Cf²⁰⁺ with a weaker or stronger exclusion principle

The californium ion Cf²⁰⁺ has 78 electrons and a fixed nucleus, with H = Σᵢ(−½∇ᵢ² − 98/rᵢ) + W (continuum, nonrelativistic, atomic units), where W sums 1/rᵢⱼ over 3003 pairs. Suppose that the electrons were fermions with g spin states: g = 2 is the real case, and g = 78 has the same lowest energy as bosons. Bound the lowest energy E(g) for g = 1, 2, 3, 5, 6 and 78.

Bounds on energies and on their ratios are rounded outwards (lower ones down, upper ones up). Gaps and percentages come from the printed numbers.

Without W, shell n holds gn² particles at −4802/n²:

g | shell populations | Σ 1/(2n²) | E(g) ≥
1 | 1, 4, 9, 16, 25, 23 | 203/72 | −27078
2 | 2, 8, 18, 32, 18 | 109/25 | −41874
3 | 3, 12, 27, 36 | 45/8 | −54023
5 | 5, 20, 45, 8 | 31/4 | −74431
6 | 6, 24, 48 | 26/3 | −83235
78 | 78 | 39 | −374556

Smearing the 78 electrons to Gaussians of width s lowers their repulsion, and their difference from a screening charge (charges q shaped like exp(−r²/a²)) has a positive Coulomb energy. Dropping that square gives Onsager's inequality W ≥ Σᵢu(rᵢ) − D, with u(r) = maxₛ[Σq erf(r/√(a² + s²))/r − 1/(√(2π)s)] and D = ΣΣqq′/√(π(a² + a′²)). That leaves independent electrons, whose lowest levels we add up. This holds for every g, with g(2l + 1) places in each level of −½∇² − 98/r + u.

For g = 1, (q, a) = (2.9, 0.03), (11.2, 0.1), (29.4, 0.29), (34.3, 0.76) gives D ≤ 6423.06 and, per electron, the lower bounds 1s −4449.09, 2s −895.89, 2p³ −885.31, 3s −288.70, 3p³ −282.21, 3d⁵ −269.43, 4s −108.30, 4p³ −104.52, 4d⁵ −97.13, 4f⁷ −86.55, 5s −44.46, 5p³ −42.34, 5d⁵ −38.24, 5f⁷ −32.37, 5g⁹ −24.95, 6s −20.64, 6p³ −19.55, 6d⁵ −17.47, 6f⁷ −14.60, 7s −11.60, 6g⁶ −11.25, so E(1) ≥ −13158.51 − 6423.06 ≥ −19582. Hartree–Fock for 1s 2s 2p³ 3s 3p³ 3d⁵ 4s 4p³ 4d⁵ 4f⁷ 5s 5p³ 5d⁵ 5f⁷ 5g⁹ 6s 6p³ 6d⁵ 6f⁷ 6g⁶ 7s gives E(1) ≤ −19371.

For g = 2, (q, a) = (3.3, 0.02), (13.2, 0.071), (32.9, 0.21), (28.5, 0.53) gives D ≤ 10171.44 (the unrounded sum of self-energies near 217, 979, 2056, 611 and cross terms near 666, 581, 200, 2211, 794, 1856) and, per electron, the lower bounds 1s² −4257.43, 2s² −767.05, 2p⁶ −746.13, 3s² −211.77, 3p⁶ −201.00, 3d¹⁰ −180.33, 4s² −68.24, 4p⁶ −63.04, 4d¹⁰ −53.17, 4f¹⁴ −39.40, 5s² −27.22, 5p⁶ −24.99, 5d¹⁰ −20.94, so E(2) ≥ −19970.38 − 10171.44 ≥ −30142. Hartree–Fock for [Xe] 4f¹⁴ 5d¹⁰ gives E(2) ≤ −29694.

For g = 3, (q, a) = (2.3, 0.013), (8.4, 0.041), (24.6, 0.11), (42.3, 0.33) gives D ≤ 13189.83 and, per electron, the lower bounds 1s³ −4111.18, 2s³ −680.19, 2p⁹ −650.69, 3s³ −168.99, 3p⁹ −155.46, 3d¹⁵ −129.79, 4s³ −50.53, 4p⁹ −45.07, 4d¹⁵ −35.13, 4f⁹ −22.52, so E(3) ≥ −25370.13 − 13189.83 ≥ −38560. Hartree–Fock for 1s³ 2s³ 2p⁹ 3s³ 3p⁹ 3d¹⁵ 4s³ 4p⁹ 4d¹⁵ 4f⁸ 5s gives E(3) ≤ −37907.

For g = 5, (q, a) = (3.9, 0.012), (15.4, 0.044), (41.5, 0.14), (17.1, 0.34) gives D ≤ 18872.21 and, per electron, the lower bounds 1s⁵ −3865.46, 2s⁵ −549.72, 2p¹⁵ −506.23, 3s⁵ −112.64, 3p¹⁵ −96.33, 3d²⁵ −66.38, 4s⁵ −36.34, 4p³ −31.37, so E(5) ≥ −33612.81 − 18872.21 ≥ −52486. Hartree–Fock for 1s⁵ 2s⁵ 2p¹⁵ 3s⁵ 3p¹⁵ 3d²⁵ 4s⁵ 4p³ gives E(5) ≤ −51450.

For g = 6, (q, a) = (4.7, 0.012), (19.1, 0.045), (40, 0.15), (14.2, 0.26) gives D ≤ 21207.28 and, per electron, the lower bounds 1s⁶ −3767.24, 2s⁶ −506.67, 2p¹⁸ −457.08, 3s⁶ −96.87, 3p¹⁸ −80.20, 3d²⁴ −50.92, so E(6) ≥ −37117.80 − 21207.28 ≥ −58326. Hartree–Fock for 1s⁶ 2s⁶ 2p¹⁸ 3s⁶ 3p¹⁸ 3d²⁴ gives E(6) ≤ −57126.

For g = 78, (q, a) = (2.9, 0.0049), (19.5, 0.01), (40.4, 0.019), (15.2, 0.037) gives D ≤ 133203.62 (the unrounded sum of self-energies near 685, 15170, 34270, 2491 and cross terms near 5730, 6737, 1333, 41402, 8726, 16659) and, per electron, the lower bounds 1s⁷⁸ −1179.53, so E(78) ≥ −92003.34 − 133203.62 ≥ −225207. Hartree–Fock for 1s⁷⁸ gives E(78) ≤ −216584. By hand, 78 copies of exp(−ζr) with ζ = 98 − 5 × 77/16 = 73.9375 give −78ζ²/2 ≤ −213203.

Each gap, split by evaluating the steps in the determinant, against its exchange and self-interaction energy X (uncertified):

g | gap | gap/upper bound's size | smearing loss | dropped square | the rest | X | gap/X
1 | 211 | 1.1% | 77 | 132 | 2 | 366 | 0.58
2 | 448 | 1.5% | 195 | 251 | 2 | 463 | 0.97
3 | 653 | 1.7% | 290 | 358 | 5 | 529 | 1.2
5 | 1036 | 2.0% | 459 | 570 | 7 | 637 | 1.6
6 | 1200 | 2.1% | 530 | 662 | 8 | 677 | 1.8
78 | 8623 | 4.0% | 3310 | 5247 | 66 | 1708 | 5.0

Thomas–Fermi theory would make E proportional to g^(2/3), which ratios of the bounds can test.

g | (g/2)^(2/3) | E(g)/E(2), certified | that scaling is
1 | 0.630 | 0.642 to 0.660 | too small
3 | 1.310 | 1.257 to 1.299 | too large
5 | 1.842 | 1.706 to 1.768 | too large
6 | 2.080 | 1.895 to 1.965 | too large
78 | 11.500 | 7.185 to 7.585 | too large

So the exclusion principle costs Cf²⁰⁺ between 186442 and 195513 hartree.